Weighted clusters for the spin-1/2 Heisenberg model on a 2/5-depleted body-centred cubic lattice, J = (0.8, 1)

Spins 1/2 sit on an infinite body-centred cubic lattice with 2/5 of its sites removed. Its 3D cell has three sites (A, B1, B2), and B1(1,0,0) is B1 shifted by (1,0,0) cells. Each cell's seven bonds form two symmetry classes:
class 1, J₁ = 0.8: A–B1, A–B1(1,0,0), A–B1(0,−1,0), A–B2, A–B2(1,0,0), A–B2(1,1,0) (making sheets)
class 2, J₂ = 1: B1–B2(0,0,−1) (making dimers)
H = Σ J Sᵢ·Sⱼ counts each bond once, with ħ = 1. Bound the ground-state energy per site, e.

Bounds are rounded outwards (lower ones down, upper ones up). Unless stated otherwise, gaps and percentages come from the printed numbers.

Let c₁, c₂ be the means of ⟨S·S⟩ over each class. Then e = 1.6 c₁ + (1/3)c₂. Adding angular momenta shows 3c₁ + c₂ ≥ −3/2 on a four-arm star (B1, A, A(−1,0,0), A(0,1,0), B2(0,0,−1)) and 6c₁ ≥ −2 on a six-arm star (A, B1, B2, B1(1,0,0), B1(0,−1,0), B2(1,0,0), B2(1,1,0)). Multiplying by 1/3 and 0.1 and summing gives e ≥ −0.7000.

Any state bounds e from above. These repeat a unit along the given cell vectors, perhaps with commuting or disjoint gates on top, so that interval arithmetic can evaluate them on the infinite lattice.
optimized unit | repeated by | e ≤
six unentangled spins | (1,0,0) (0,1,2) (0,1,0) | −0.4833
six spins with 14 commuting gates exp(−iθSᶻSᶻ), one a bond, in local axes | (1,0,0) (0,1,2) (0,1,0) | −0.5976
one 16-site and one 8-site cluster | (2,2,0) (1,1,2) (1,−1,0) | −0.5595
one 16-site and one 8-site cluster joined by four 4-site and two 3-site gates | (2,2,0) (1,1,2) (1,−1,0) | −0.5915

For Anderson's cluster bound, spread one cell's total couplings, 4.8 for c₁ and 1 for c₂, over the matching terms in a cluster, to make an operator W. Averaged over its symmetry copies, ⟨W⟩ = 3e in the ground state, so e ≥ λ/3 for its lowest eigenvalue λ. The weights can be tuned, and other terms added with weights that cancel over equivalent places, since neither changes that average. These are six of 48 clusters tried with tuned weights, each the best trade-off of bound and simplicity in its size range, except III, picked as a weaker contrast:
I, B1 with its four neighbours: B1, B2(0,0,−1), A, A(−1,0,0), A(0,1,0)
II, A with its six neighbours and one further site: A, B1, B1(1,0,0), B1(0,−1,0), B2(1,0,0), B2, B2(1,1,0), B1(1,0,1)
III, a class-2 bond with its six neighbours: B1, B2(0,0,−1), A, A(−1,0,0), A(0,1,0), A(0,0,−1), A(−1,0,−1), A(−1,−1,−1)
IV, a class-1 bond with its eight neighbours and one further site: A, B1, B2(0,0,−1), B2(1,0,0), B2, B2(1,1,0), A(−1,0,0), A(0,1,0), B1(1,0,1), B1(1,0,0), B1(0,−1,0)
V, A with its six neighbours and six further sites: A, B1, B2, B1(1,0,0), B1(0,−1,0), B2(1,0,0), B2(1,1,0), B1(0,0,1), B2(0,0,−1), B1(1,0,1), B2(1,0,−1), B2(0,−1,−1), B1(1,1,1)
VI, a class-1 square with its twelve neighbours: A, B1, A(−1,0,0), B2, A(0,1,0), A(−1,−1,0), B1(0,0,1), B2(0,0,−1), B1(0,−1,0), B2(0,1,0), B1(−1,−1,0), B2(1,1,0), B1(1,0,0), B1(−1,0,0), B2(1,0,0), B2(−1,0,0)

The table has certified lower bounds on e, with the number of free weights in brackets. The gap is from a row's best bound to the best trial state's energy, relative to that energy's magnitude, 0.5976.
cluster | sites | bonds by class | equal weights | tuned weights | added pair terms | added four-site terms | gap | seconds
I | 5 | 3+1 | −0.7342 | none free | none free | none free | 23% | <0.1
II | 8 | 6+1 | −0.7370 | −0.7171 (3) | −0.6815 (9) | −0.6806 (52) | 14% | 0.2
III | 8 | 6+1 | −0.7342 | none free | none free | none free | 23% | <0.1
IV | 11 | 10+2 | −0.7696 | −0.6838 (6) | −0.6703 (20) | not run | 12% | 0.4
V | 13 | 6+6 | −0.6732 | none free | −0.6732 (1) | none free | 13% | 0.3
VI | 16 | 18+2 | −0.7235 | −0.6651 (4) | −0.6429 (20) | not run | 7.6% | 22
On VI, tuned weights close 46% of the gap from −0.7235 and added pair terms 18%.

Number the sites of VI from 1 to 16. Each row's terms share its weight evenly.
for | terms | equal weight | mean in a ground state of that W | tuned weight
c₁ | 1–2, 1–4, 2–3, 3–4 | 16/15 | −0.186 | 2.3
c₁ | 1–9, 1–12, 3–10, 3–11 | 16/15 | −0.308 | 0.9
c₁ | 1–13, 1–15, 3–14, 3–16 | 16/15 | −0.378 | 0.9
c₁ | 2–5, 4–6 | 8/15 | −0.214 | 0.6
c₁ | 5–10, 5–12, 6–9, 6–11 | 16/15 | −0.455 | 0.1
c₂ | 2–8, 4–7 | 1 | −0.640 | 1
Equal weights let c₁ be −0.455 on 5–10 but −0.186 on the equivalent 1–2. Tuning gives these two terms the weights 0.025 and 0.58, and both means become −0.316 in a mixture of the tuned W's lowest states. For total Sᶻ = 0, 1, 2, 3, 4, W's lowest levels are −1.9957, −1.9957, −1.9957, −1.9213, −1.8107, and no other sector goes below the least of them. With these rounded weights, interval Cholesky factorization proves W ≥ −1.9957, so e ≥ −0.6653. The table's −0.6651 comes from a separate certificate, with the weights tuned to seven decimals.

That optimum still tells apart operators that the lattice makes equivalent. Added terms equalize the sets (a), (b) and (c) in turn, each the best of up to four tried, using eight of the 16 further free weights.
set | added terms | mean just before its turn | weight
(a) | S·S on 2–4 | 0.180 | −0.406
(a) | S·S on 2–10, 2–12, 4–9, 4–11 | 0.202 | −0.059
(a) | S·S on 9–15, 10–14, 11–16, 12–13 | 0.249 | 0.32
(a) | S·S on 13–15, 14–16 | 0.250 | 0.145
(b) | S·S on 1–14, 1–16, 3–13, 3–15 | −0.192 | 0.256
(b) | S·S on 5–9, 5–11, 6–10, 6–12 | −0.279 | −0.179
(b) | S·S on 5–15, 5–16, 6–13, 6–14 | −0.274 | −0.077
(c) | S·S on 2–9, 2–11, 4–10, 4–12 | 0.190 | −0.46
(c) | S·S on 2–13, 2–14, 4–15, 4–16 | 0.206 | 0.198
(c) | S·S on 9–11, 10–12 | 0.211 | 0.054
(c) | S·S on 9–13, 10–16, 11–14, 12–15 | 0.231 | 0.208
The six earlier weights are now 2.11, 1.011, 1.164, 0.535, −0.02, 1. With this rounding, W ≥ −1.9502, so e ≥ −0.6501, a gain of 0.0152. With unrounded weights, the three steps bring 58%, 28% and 14% of the gain. The table's −0.6429 comes from a separate certificate, with all 20 free weights tuned to seven decimals.

The best lower bound is the table's entry for VI with added pair terms, whose certificate isn't printed. So −0.6429 ≤ e ≤ −0.5976, which is 0.1143 to 0.1596 below the unentangled state's −0.4833. Quantum Monte Carlo on 1152 sites at temperature 1/40 gives an uncertified −0.6115 ± 0.0001, 69% of the way from the lower bound to the upper.
uncertified mean | optimum of cluster VI | best trial state | difference × coefficient in e
c₁ | −0.3065 | −0.2938 | 0.0203
c₂ | −0.4577 | −0.3828 | 0.0250
The last column adds up to 0.0453, which is cluster VI's gap.

Reusing cluster V, without added terms, at other values of J₁ gives these bounds, beside its uncertified means:
J₁ | e ≥ | c₁ | c₂
0.2 | −0.3189 | −0.25 | −0.65
0.4 | −0.4290 | −0.29 | −0.59
0.6 | −0.5486 | −0.31 | −0.54
1 | −0.8006 | −0.32 | −0.48
1.2 | −0.9297 | −0.32 | −0.45
1.6 | −1.1908 | −0.33 | −0.42
Used as a trial state at another J₁, the original ground state has energy e + (2c₁)(J₁ − 0.8), which can't be below that row's bound. Since e ≤ −0.5976, J₁ = 1.6 gives c₁ ≥ (−1.1908 + 0.5976)/1.6 ≥ −0.371 and J₁ = 0.2 gives c₁ ≤ (−0.3189 + 0.5976)/(−1.2) ≤ −0.232.